A bulk donor with Weyl spin–orbit coupling, in a Zeeman field

In effective atomic units, H = ½p² + 0.6σ·p − 0.2σ_z − 1/r, with Pauli matrices σ. Enclose E, the lowest level with J_z = L_z + σ_z/2 = 3/2, in the 3D continuum.

Bounds are rounded outwards (lower ones down, upper ones up). Gaps and percentages come from the printed numbers.

Without the attraction, H₀ has the lowest band ½p² − √((0.6p_x)² + (0.6p_y)² + (0.6p_z − 0.2)²). At its minimum the spin lies along the field, and the energy is E₀ = −0.6²/2 − 0.2 = −0.38.

Absorbing the coupling into a matrix gauge field costs at most (0.36 + 0.36 + 0.36)/2, so the diamagnetic inequality gives E ≥ −0.5 − 0.54 − 0.2 = −1.24. Giving 0.225p² to the attraction puts its lowest level in this sector, n = 2, at −0.125/0.45. Then the band of H₀ − 0.225p² starts at −0.6²/1.1 − 0.2 = −29/55. Together, E ≥ −0.8051. From above, the trial function r e^(−λr) with nℓ, m, spin = 2p, 1, ↑ has ⟨H⟩ = 0.5λ² − 0.5λ − 0.2, and λ = 0.5 gives E ≤ −0.325.

To prove E ≥ ε, show that H − ε has no negative eigenvalue. For a share t of the kinetic energy, write H − ε = [t(p² + λ²)/2 − 1/r] + W. The bracket is diagonal in the Sturmians, which are Coulomb functions with the common exponent λ and ⟨1/r⟩ = 1, here times i^ℓ. Its entries are tλn − 1, with n = radial nodes + ℓ + 1, so only the first few are negative. If W ≥ 0, then W ≥ WP(PWP)⁻¹PW for any projector P (Aronszajn), and with P on a few Sturmians that leaves a finite matrix. For one function φ, with w = ⟨s, Wφ⟩ on each Sturmian s, the determinant changes sign, so that one negative eigenvalue is lifted, if ⟨φ, Wφ⟩ + Σw²/(tλn − 1) < 0. Sturmians left out of a table have w = 0.

Take t = 0.42, λ = 1 and ε = −0.73. Then the band of H₀ − 0.21p² starts at −0.6²/1.16 − 0.2 = −74/145. That is at least ε + tλ²/2 = −0.52, so W ≥ 0. For the single Sturmian φ with nℓ, m, spin = 2p, 1, ↑,
  Wφ = [1.16/r + 0.23 + 0.6σ·p − 0.2σ_z]φ.
The table has each operator's element between s and φ at λ = 1. By scaling, w is their sum with the weights 0.23, 0.6 and −0.2, plus 1.16 for s = φ.
s (nℓ, m, spin) | overlap | σ·p | σ_z | w | tλn − 1 | w²/(tλn − 1)
2p, 1, ↑ | 2 | 0 | 2 | 1.220 | −0.16 | −9.303
3p, 1, ↑ | −1 | 0 | −1 | −0.03000 | 0.26 | 0.0035
3d, 2, ↓ | 0 | −2 | 0 | −1.200 | 0.26 | 5.538
3d, 1, ↑ | 0 | 1 | 0 | 0.6000 | 0.26 | 1.385
The last column and ⟨φ, Wφ⟩ = 1.220 add up to −1.2 < 0. That lifts the bracket's only negative entry, so E ≥ −0.73.

A mixture φ = Σ c·s does better, at t = 0.43, λ = 0.8 and ε = −0.673. Then the band of H₀ − 0.215p² starts at −0.6²/1.14 − 0.2 = −49/95. That covers ε + tλ²/2 = −0.5354. With ⟨X⟩ for ⟨s, Xφ⟩ at λ = 0.8,
  w = ⟨s, Wφ⟩ = 0.456·n·c + 0.353⟨1⟩ + 0.6⟨σ·p⟩ − 0.2⟨σ_z⟩.
s (nℓ, m, spin) | c | ⟨1⟩ | ⟨σ·p⟩ | ⟨σ_z⟩ | w | tλn − 1 | w²/(tλn − 1)
2p, 1, ↑ | 15 | 36.250 | −14.000 | 36.250 | 10.826 | −0.312 | −375.65
3p, 1, ↑ | 1 | −15.000 | 0 | −15.000 | −0.92700 | 0.032 | 26.854
3d, 2, ↓ | 5 | 18.750 | −30.000 | −18.750 | −0.79125 | 0.032 | 19.565
3d, 1, ↑ | −4 | −15.000 | 15.000 | −15.000 | 1.2330 | 0.032 | 47.509
4p, 1, ↑ | 0 | −1.9764 | 4.4272 | −1.9764 | 2.3539 | 0.376 | 14.736
4d, 2, ↓ | 0 | −7.6547 | −2.4495 | 7.6547 | −5.7027 | 0.376 | 86.491
4d, 1, ↑ | 0 | 6.1237 | 1.2247 | 6.1237 | 1.6717 | 0.376 | 7.4324
4f, 2, ↓ | 0 | 0 | 3.6742 | 0 | 2.2045 | 0.376 | 12.925
4f, 1, ↑ | 0 | 0 | −2.3238 | 0 | −1.3943 | 0.376 | 5.1704
Here Σ cw = 152.6 and the last column sums to −155.0. Their total is negative, so E ≥ −0.673.

Now P takes all Sturmians with n ≤ N. The upper bound is Rayleigh–Ritz's in the same shells, with its own λ, and both are checked in interval arithmetic.
N | functions | λ | t | lower | upper | gap/binding | seconds, given λ
2 | 1 | 1 | 0.42 | −0.73 | −0.32 | 1.9 | 0.009
3 | 4 | 1.1 | 0.3 | −0.639 | −0.572 | 0.30 | 0.009
4 | 9 | 1.1 | 0.27 | −0.614 | −0.5947 | 0.087 | 0.009
6 | 25 | 1.1 | 0.26 | −0.60200 | −0.60129 | 0.0032 | 0.01
8 | 49 | 0.8 | 0.36 | −0.601617 | −0.601594 | 1.0e-4 | 0.01
11 | 100 | 1 | 0.29 | −0.601604937 | −0.601604856 | 3.7e-7 | 0.02
The binding energy obeys 0.221604856 ≤ E₀ − E ≤ 0.221604937, and relative gaps use its lower end. The earlier lower bounds fall short of the best upper one by 288% (diamagnetic inequality), 92% (shared kinetic energy), 58% (one-function projection) and 32% (mixture).

Perturbation theory from −1/8 adds −0.2 at first order, and −0.9 (ℓ = 2) at second order. Its total, −1.225, is below the best lower bound by 281% of the binding energy.

Keeping only the lowest angular momenta, at N = 8 and the same λ, with t searched afresh:
max ℓ | its weight in ψ at N = 11 (uncertified) | lower | upper
1 | 0.5412 | −0.74 | −0.32
2 | 0.3880 | −0.633 | −0.582
3 | 0.0639 | −0.6049 | −0.5995
4 | 0.0064 | −0.60181 | −0.60142
5 | 4.9e-4 | −0.601628 | −0.601582

The best Ritz function's moments (uncertified), with the first trial's in brackets, are ⟨1/r⟩ ≈ 0.389 (0.250), ⟨r⟩ ≈ 3.11 (5.00), ⟨σ·p⟩ ≈ −0.849 (0) and ⟨σ_z⟩ ≈ 0.763 (1.00).

Other levels, bounded the same way:
sector | level | lower | upper | level − E ≥ | ≤
J_z = 1/2 | 1 | −1.03564 | −1.03562 | −0.43404 | −0.43401
J_z = −1/2 | 1 | −0.80911 | −0.80910 | −0.20751 | −0.20749
J_z = −3/2 | 1 | −0.51963 | −0.51962 | 0.08197 | 0.08199

Varying a factor on the coupling:
factor | E₀ | binding at least | at most
0.3 | −0.2162 | 0.13668 | 0.13669
0.7 | −0.2882 | 0.17929 | 0.17930
1 | −0.38 | 0.22160 | 0.22161
1.4 | −0.5528 | 0.28371 | 0.28372